Ising model on the bcc lattice: how to share the energy among clusters

The infinite bcc lattice consists of the integer points (x, y, z) with all three coordinates even or all odd, with metric R² = x² + y² + z². Each site has a spin σ = ±1, and H = Σ J σᵢσⱼ − Σ h σᵢ, counting each pair once, with couplings labelled by symmetry class.

class | R² | example | pairs per site
1 | 3 | (0,0,0) to (1,1,1) | 4
3 | 8 | (0,0,0) to (2,2,0) | 6
4 | 11 | (0,0,0) to (3,1,1) | 12

Bound the ground-state energy per site, E₀, for (J₁, J₃, J₄, h) = (3, 1, 1, 44), (4, 1, −1, 21) and (12, 2, −1, 42).

With spatial averages M = ⟨σ⟩ and C = ⟨σᵢσⱼ⟩, the energy per site is E = 4J₁C₁ + 6J₃C₃ + 12J₄C₄ − hM. If a cluster's energy ε averages to E over its symmetry images, then E₀ ≥ min ε. Equal shares divide each coefficient by the number of such terms in the cluster. Optimized shares, from a linear program, move weight between terms that are congruent under the lattice's symmetries. Consistent marginals also allow differences of congruent products that are not in H, which average to zero too. Every bound is checked exactly on all states. The clusters need not be nested, and a site's letter also stands for its value.

sites | cluster | terms in M, C₁, C₃, C₄ | states up to symmetry
6 | a (1,1,−1), b (2,0,0), c (0,2,0), d (1,−1,1), e (−1,1,1), f (0,0,2) | 6, 6, 6, 3 | 13
8 | a (−1,−1,−1), b (1,1,−1), c (2,0,0), d (0,2,0), e (1,−1,1), f (−1,1,1), g (0,0,2), k (2,2,2) | 8, 6, 12, 9 | 46
10 | a (0,0,−2), b (−1,−1,−1), c (1,1,−1), d (0,−2,0), e (−2,0,0), f (2,0,0), g (0,2,0), k (1,−1,1), l (−1,1,1), m (0,0,2) | 10, 12, 18, 12 | 90
11 | a (0,0,−2), b (−1,−1,−1), c (1,1,−1), d (0,−2,0), e (−2,0,0), f (0,0,0), g (2,0,0), k (0,2,0), l (1,−1,1), m (−1,1,1), o (0,0,2) | 11, 16, 18, 12 | 180
14 | a (1,1,−1), b (0,0,0), c (2,0,0), d (0,2,0), e (2,2,0), f (1,−1,1), g (−1,1,1), k (3,1,1), l (1,3,1), m (0,0,2), o (2,0,2), p (0,2,2), r (2,2,2), s (1,1,3) | 14, 24, 24, 24 | 554

The 6-site cluster can be checked by hand. The table below lists its states up to symmetry, with their sums of the terms in M, C₁, C₃, C₄, and their energies.
For (3, 1, 1, 44), equal shares for (M, C₁, C₃, C₄) are (−22/3, 2, 1, 4), which gives ε₁ ≥ −62/3.
For (4, 1, −1, 21), equal shares are (−7/2, 8/3, 1, −4), which gives ε₂ ≥ −79/3.
For (12, 2, −1, 42), equal shares are (−7, 8, 2, −4), which gives ε₃ ≥ −46.

abcdef | sums of its terms | 3ε₁ | 6ε₂ | ε₃
++++++ | 6, 6, 6, 3 | −42 | −66 | 6
+++++− | 4, 2, 2, 1 | −58 | −64 | −12
++++−− | 2, 2, −2, −1 | −50 | 2 | 2
+++−−+ | 2, −2, 2, −1 | −62 | −38 | −22
+++−−− | 0, 2, −2, −3 | −30 | 92 | 24
++−−++ | 2, −2, −2, 3 | −26 | −158 | −46
++−−+− | 0, −2, −2, 1 | −6 | −68 | −24
++−−−− | −2, 2, −2, −1 | 38 | 86 | 30
+−−++− | 0, −6, 6, −3 | −54 | 12 | −24
+−−+−− | −2, −2, 2, −1 | 26 | 46 | 6
+−−−−+ | −2, −2, −2, 3 | 62 | −74 | −18
+−−−−− | −4, 2, 2, 1 | 118 | 104 | 44
−−−−−− | −6, 6, 6, 3 | 222 | 186 | 90

For (3, 1, 1, 44), take σ = −1 only at (0,0,0), with periods (0,2,0), (2,0,2), (2,0,−2) (4-site cell). Its moments (M, C₁, C₃, C₄) are (1/2, 0, 1/3, 0), so E₀ ≤ −20. The table gives a lowest state of each cluster under equal shares, and its lower bounds. Gaps, in brackets, are relative to the ordering energy (a uniformly random configuration’s energy minus this one’s), 20. An entry “same” repeats the bound to its left.

sites | lowest state | equal | optimized | marginals
6 | +++−−+ | −62/3 (3.3%) | same | same
8 | ++−−++−+ | −24 (20%) | −262/13 (0.77%) | −20
10 | +−−++++−−+ | −134/5 (34%) | −386/19 (1.6%) | −20
11 | +−−+++++−−+ | −30 (50%) | −386/19 (1.6%) | −20
14 | +++++−−−−+++++ | −174/7 (24%) | −386/19 (1.6%) | −20

So E₀ = −20. On 8 sites equal shares pick ++−−++−+, which, averaged over the cluster's symmetries, gives ⟨bg⟩ = −1 but ⟨ac⟩ = 0, although these are congruent. On 8 sites optimized shares still allow ++++−−++ (6/13), +++−++−− (6/13) and −++++++− (1/13), which give ⟨bcdg⟩ = 5/13 but ⟨abce⟩ = −3/13.

For (4, 1, −1, 21), take σ = −1 only where 2x + z ≡ 0 mod 5 (5-site cell). Its moments are (3/5, 1/5, 1/5, 7/15), so E₀ ≤ −69/5. Gaps, in brackets, are relative to the ordering energy, 69/5.

sites | lowest state | equal | optimized | marginals
6 | ++−−++ | −79/3 (91%) | same | same
8 | +++−−+++ | −45/2 (63%) | −49/3 (18%) | −113/7 (17%)
10 | ++−−−++++− | −91/5 (32%) | −113/7 (17%) | same
11 | ++−+−+++−++ | −557/33 (22%) | −109/7 (13%) | −31/2 (12%)
14 | ++++−−−+++++−+ | −53/3 (28%) | −113/7 (17%) | same

So −31/2 ≤ E₀ ≤ −69/5. On 8 sites equal shares pick +++−−+++, which gives ⟨b⟩ = 1/3 but ⟨a⟩ = 1. On 8 sites optimized shares still allow ++++−−+− (4/11), +++−−+++ (5/11) and −++−−+−− (2/11), which give ⟨bcf⟩ = 1/33 but ⟨abc⟩ = −1/11.

For (12, 2, −1, 42), take σ = −1 only where z ≡ 0 mod 3 (3-site cell, C11b order). Its moments are (1/3, −1/3, 1/9, 1/9), so E₀ ≤ −30. Gaps, in brackets, are relative to the ordering energy, 30.

sites | lowest state | equal | optimized | marginals
6 | ++−−++ | −46 (53%) | same | same
8 | +−++−−+− | −52 (73%) | −186/5 (24%) | same
10 | ++−−−++++− | −192/5 (28%) | −186/5 (24%) | −30
11 | +−−+++++−−+ | −390/11 (18%) | −30 | same
14 | ++++−−−+++++−+ | −32 (6.7%) | −402/13 (3.1%) | −30

So E₀ = −30. On 8 sites equal shares pick +−++−−+−, which gives ⟨be⟩ = 1 but ⟨ab⟩ = −1. On 10 sites optimized shares still allow ++−−−++++− (4/5) and +−−++++−−+ (1/5), which give ⟨ade⟩ = 1 but ⟨adf⟩ = −3/5.

The linear programs for the two largest clusters took 0.07 s on 11 sites and 0.2 s on 14 sites.